Temple and Schur bounds for Cu₅ as a 5-site fragment of the honeycomb lattice

All 5 sites are Cu²⁺ (s = 1/2). H = Σ J Sᵢ·Sⱼ over 4 bonds (model values, cm⁻¹):
J = 45 on 3–5
J = 40 on 2–4, 3–4
J = 36 on 1–3
Bound E(S), the lowest energy of total spin S, and find the ground state's spin.

Bounds are rounded outwards (lower ones down, upper ones up), and the squared elements w and the terms of Schur's sum are rounded up. Errors and differences come from the printed numbers.

With S(…) summing spins, H is H₀ = 40 S(1,4,5)·S₃ plus V = −4 S₁·S₃ + 40 S₂·S₄ + 5 S₃·S₅. If S(1,5), S(1,4,5) and S(1,3,4,5) have spins a, b and c, H₀ has Kambe's levels ε = −20 b(b+1) + 20 c(c+1) − 15. Piece by piece,
  −4 S₁·S₃ ≥ −4×(1/2)×(1/2) = −1
  40 S₂·S₄ ≥ −40×(1/2)×(1/2 + 1) = −30
  5 S₃·S₅ ≥ −5×(1/2)×(1/2 + 1) = −3.75
So V ≥ −1 − 30 − 3.75 = −34.75.

By Weyl, a sector's nth level is at least its nth ε − 34.75; ρ is this bound for n = 2. Its first Kambe state has ⟨H⟩ = η ≥ E, where each bond of V adds J × projection factors × the dot product of the groups it joins. V's squared elements w to other states follow from 6j symbols, and only nonzero ones are listed. Temple gives E ≥ η − Σw/(ρ − η) if η < ρ. The Schur complement gives E ≥ L if L < ρ and Σ w/(ε − 34.75 − L) ≤ η − L.

S = 1/2, 5 multiplets: (a, b, c) = (1, 3/2, 1) at ε = −50, (0, 1/2, 0) at −30, (1, 1/2, 0) at −30, (0, 1/2, 1) at 10, …
  η = −50 − 4×(1/3)×(−5/4) + 40×(5/12)×(−1) + 5×(1/3)×(−5/4) = −805/12, between −67.084 and −67.083, and ρ = −64.75.
  To (1, 1/2, 0) at −30: w = 40²×1/6 < 266.7
  To (0, 1/2, 1) at 10: w = (−4 − 5)²×1/6 = 13.5
  To (1, 1/2, 1) at 10: w = (−4 + 40 + 5)²×1/18 < 93.39
  Temple: E ≥ −67.084 − 373.59/2.333 ≥ −227.22, worse than Weyl's −84.75.
  Schur: L = −83.3 works, as 266.7/18.55 + 13.5/58.55 + 93.39/58.55 ≤ 14.378 + 0.231 + 1.596 = 16.205 ≤ 16.216.

S = 3/2, 4 multiplets: (a, b, c) = (1, 3/2, 1) at ε = −50, (0, 1/2, 1) at 10, (1, 1/2, 1) at 10, (1, 3/2, 2) at 30.
  η = −50 − 4×(1/3)×(−5/4) + 40×(5/12)×(1/2) + 5×(1/3)×(−5/4) = −505/12, between −42.084 and −42.083, and ρ = −24.75.
  To (0, 1/2, 1) at 10: w = (−4 − 5)²×1/6 = 13.5
  To (1, 1/2, 1) at 10: w = (−2×4 − 40 + 2×5)²×1/72 < 20.06
  To (1, 3/2, 2) at 30: w = 40²×5/192 < 41.67
  Temple: E ≥ −42.084 − 75.23/17.333 ≥ −46.43.
  Schur: L = −44.8 works, as 13.5/20.05 + 20.06/20.05 + 41.67/40.05 ≤ 0.674 + 1.001 + 1.041 = 2.716 ≤ 2.716.

Diagonalization certifies −74.988 ≤ E(1/2) ≤ −74.987. Errors from that upper end, relative to η − E ≈ −67.083 + 74.987 = 7.904, with Schur and Ritz keeping the lowest Kambe states exactly:
  Weyl: ≥ −84.75 (124%)
  Temple: ≥ −227.22 (1926%)
  1 state: ≥ −83.3 (105%), ≤ −67.083 (100%)
  3 states: ≥ −76.11 (14%), ≤ −73.35 (21%)
Second-order perturbation theory, −67.083 − 266.7/20 − 13.5/60 − 93.39/60 ≈ −82.20, is too low by 91% of η − E.

For other spins Weyl gives E(5/2) ≥ −4.75 from (1, 3/2, 2). So S = 1/2 is lowest, by between −44.8 + 74.987 = 30.187 and −42.083 + 74.988 = 32.905 cm⁻¹.